The first gap of the optical superlattice 3 cos 6x − 3 cos 10x

An atom on the infinite line has H = −d²/dx² + V with V = 3 cos 6x − 3 cos 10x, of period π, in recoil units. Bound the gap between bands 1 and 2.

Bounds are rounded outwards (lower ones down, upper ones up). Percentages, and bounds on the gap for this V, come from the printed numbers.

V is even, so by Floquet theory gap n lies between the levels aₙ and bₙ that grow out of cos nx and sin nx. Here they are a₁ and b₁, of antiperiod π. Subdividing the period proves V ≥ v = −5.58, against −6 from the amplitudes alone.

a₁ is the lowest level among cos x, cos 3x, cos 5x, …, where
V cos x = 1.5 cos 5x + 1.5 cos 7x − 1.5 cos 9x − 1.5 cos 11x
V cos 3x = 1.5 cos 3x − 1.5 cos 7x + 1.5 cos 9x − 1.5 cos 13x
V cos 5x = 1.5 cos x − 1.5 cos 5x + 1.5 cos 11x − 1.5 cos 15x
V cos 7x = 1.5 cos x − 1.5 cos 3x + 1.5 cos 13x − 1.5 cos 17x
V cos 9x = −1.5 cos x + 1.5 cos 3x + 1.5 cos 15x − 1.5 cos 19x
Twice the mean of f(H − E)g, for f and g up to cos 9x, is the matrix

  [1 − E, 0, 1.5, 1.5, −1.5]
  [0, 10.5 − E, 0, −1.5, 1.5]
  [1.5, 0, 23.5 − E, 0, 0]
  [1.5, −1.5, 0, 49 − E, 0]
  [−1.5, 1.5, 0, 0, 81 − E]

At E = 0.826 its pivots in Gaussian elimination (exact in sign) are 0.174, 9.67, 9.74, 17.8 and −1.68. As one is negative, min–max gives a₁ < 0.826. On the omitted waves H − E ≥ q² + v − E, where q ≥ 11 is the wave number. So the Schur complement is at least the matrix minus Σ uuᵀ/(q² + v − E), with u each wave's column of couplings. For the lower bound take E = 0.803:

omitted | u | denominator
cos 11x | (−1.5, 0, 1.5, 0, 0) | 121 − 5.58 − 0.803 = 114.617
cos 13x | (0, −1.5, 0, 1.5, 0) | 169 − 5.58 − 0.803 = 162.617
cos 15x | (0, 0, −1.5, 0, 1.5) | 225 − 5.58 − 0.803 = 218.617
cos 17x | (0, 0, 0, −1.5, 0) | 289 − 5.58 − 0.803 = 282.617
cos 19x | (0, 0, 0, 0, −1.5) | 361 − 5.58 − 0.803 = 354.617

The entries that change are
(1, 1): 0.197 − 2.25/114.617 ≈ 0.1773694
(1, 3): 1.5 + 2.25/114.617 ≈ 1.5196306
(2, 2): 9.697 − 2.25/162.617 ≈ 9.6831638
(2, 4): −1.5 + 2.25/162.617 ≈ −1.4861638
(3, 3): 22.697 − 2.25/114.617 − 2.25/218.617 ≈ 22.6670774
(3, 5): 0 + 2.25/218.617 ≈ 0.0102920
(4, 4): 48.197 − 2.25/162.617 − 2.25/282.617 ≈ 48.1752025
(5, 5): 80.197 − 2.25/218.617 − 2.25/354.617 ≈ 80.1803632

The pivots become 0.177, 9.68, 9.65, 18.1 and 0.347. As none is negative, a₁ ≥ 0.803.

b₁ is the lowest level among sin x, sin 3x, sin 5x, …, where
V sin x = −1.5 sin 5x + 1.5 sin 7x + 1.5 sin 9x − 1.5 sin 11x
V sin 3x = −1.5 sin 3x + 1.5 sin 7x + 1.5 sin 9x − 1.5 sin 13x
V sin 5x = −1.5 sin x + 1.5 sin 5x + 1.5 sin 11x − 1.5 sin 15x
V sin 7x = 1.5 sin x + 1.5 sin 3x + 1.5 sin 13x − 1.5 sin 17x
V sin 9x = 1.5 sin x + 1.5 sin 3x + 1.5 sin 15x − 1.5 sin 19x
Up to sin 9x the matrix is

  [1 − E, 0, −1.5, 1.5, 1.5]
  [0, 7.5 − E, 0, 1.5, 1.5]
  [−1.5, 0, 26.5 − E, 0, 0]
  [1.5, 1.5, 0, 49 − E, 0]
  [1.5, 1.5, 0, 0, 81 − E]

At E = 0.837 its pivots are 0.163, 6.66, 11.9, 18.0 and −0.869. As one is negative, b₁ < 0.837. For the lower bound take E = 0.819:

omitted | u | denominator
sin 11x | (−1.5, 0, 1.5, 0, 0) | 121 − 5.58 − 0.819 = 114.601
sin 13x | (0, −1.5, 0, 1.5, 0) | 169 − 5.58 − 0.819 = 162.601
sin 15x | (0, 0, −1.5, 0, 1.5) | 225 − 5.58 − 0.819 = 218.601
sin 17x | (0, 0, 0, −1.5, 0) | 289 − 5.58 − 0.819 = 282.601
sin 19x | (0, 0, 0, 0, −1.5) | 361 − 5.58 − 0.819 = 354.601

The entries that change are
(1, 1): 0.181 − 2.25/114.601 ≈ 0.1613667
(1, 3): −1.5 + 2.25/114.601 ≈ −1.4803667
(2, 2): 6.681 − 2.25/162.601 ≈ 6.6671624
(2, 4): 1.5 + 2.25/162.601 ≈ 1.5138376
(3, 3): 25.681 − 2.25/114.601 − 2.25/218.601 ≈ 25.6510739
(3, 5): 0 + 2.25/218.601 ≈ 0.0102927
(4, 4): 48.181 − 2.25/162.601 − 2.25/282.601 ≈ 48.1592007
(5, 5): 80.181 − 2.25/218.601 − 2.25/354.601 ≈ 80.1643621

The pivots become 0.161, 6.67, 12.1, 18.2 and 0.730. As none is negative, b₁ ≥ 0.819.

So −0.007 ≤ b₁ − a₁ ≤ 0.034, which leaves even its sign open. With other numbers of waves in each sector:

waves | a₁ | b₁ | uncertainty/gap | time
1 | [0.77, 1.01] | [0.77, 1.01] | 3016% | 2 ms
2 | [0.77, 1.01] | [0.77, 1.01] | 3016% | 2 ms
3 | [0.79, 0.91] | [0.81, 0.92] | 1445% | 9 ms
4 | [0.801, 0.854] | [0.817, 0.866] | 641% | 5 ms
5 | [0.803, 0.826] | [0.819, 0.837] | 258% | 2 ms
6 | [0.80414, 0.80425] | [0.82006, 0.82017] | 1.4% | 3 ms
7 | [0.804146, 0.804241] | [0.820061, 0.820140] | 1.1% | 2 ms
8 | [0.804147, 0.804167] | [0.820062, 0.820081] | 0.25% | 3 ms
9 | [0.8041481, 0.8041513] | [0.8200629, 0.8200660] | 0.040% | 2 ms
10 | [0.80414814, 0.80414914] | [0.82006300, 0.82006366] | 0.010% | 2 ms
11 | [0.80414815, 0.80414816] | [0.82006301, 0.82006302] | 0.00013% | 3 ms

The gap therefore lies in [0.01591485, 0.01591487].

A band's Wannier function is centred on x = 0 if its two edges have the same parity, and on π/2 otherwise (Kohn, Zak). Certified with up to 24 waves, and rounded outwards:

band | bottom | top | centre
1 | a₀ ≥ −0.171 | a₁ ≤ 0.805 | 0
2 | b₁ ≥ 0.820 | b₂ ≤ 3.651 | 0
3 | a₂ ≥ 3.797 | b₃ ≤ 7.402 | π/2

Changing one amplitude:

amplitude of cos 10x | a₁ − b₁
3 | [0.0164, 0.0165]
0 | 0, as the period shortens
−1.5 | [−0.00803, −0.00802]
−3 | [−0.0160, −0.0159]
−6 | [−0.0314, −0.0313]
−9 | [−0.0464, −0.0463]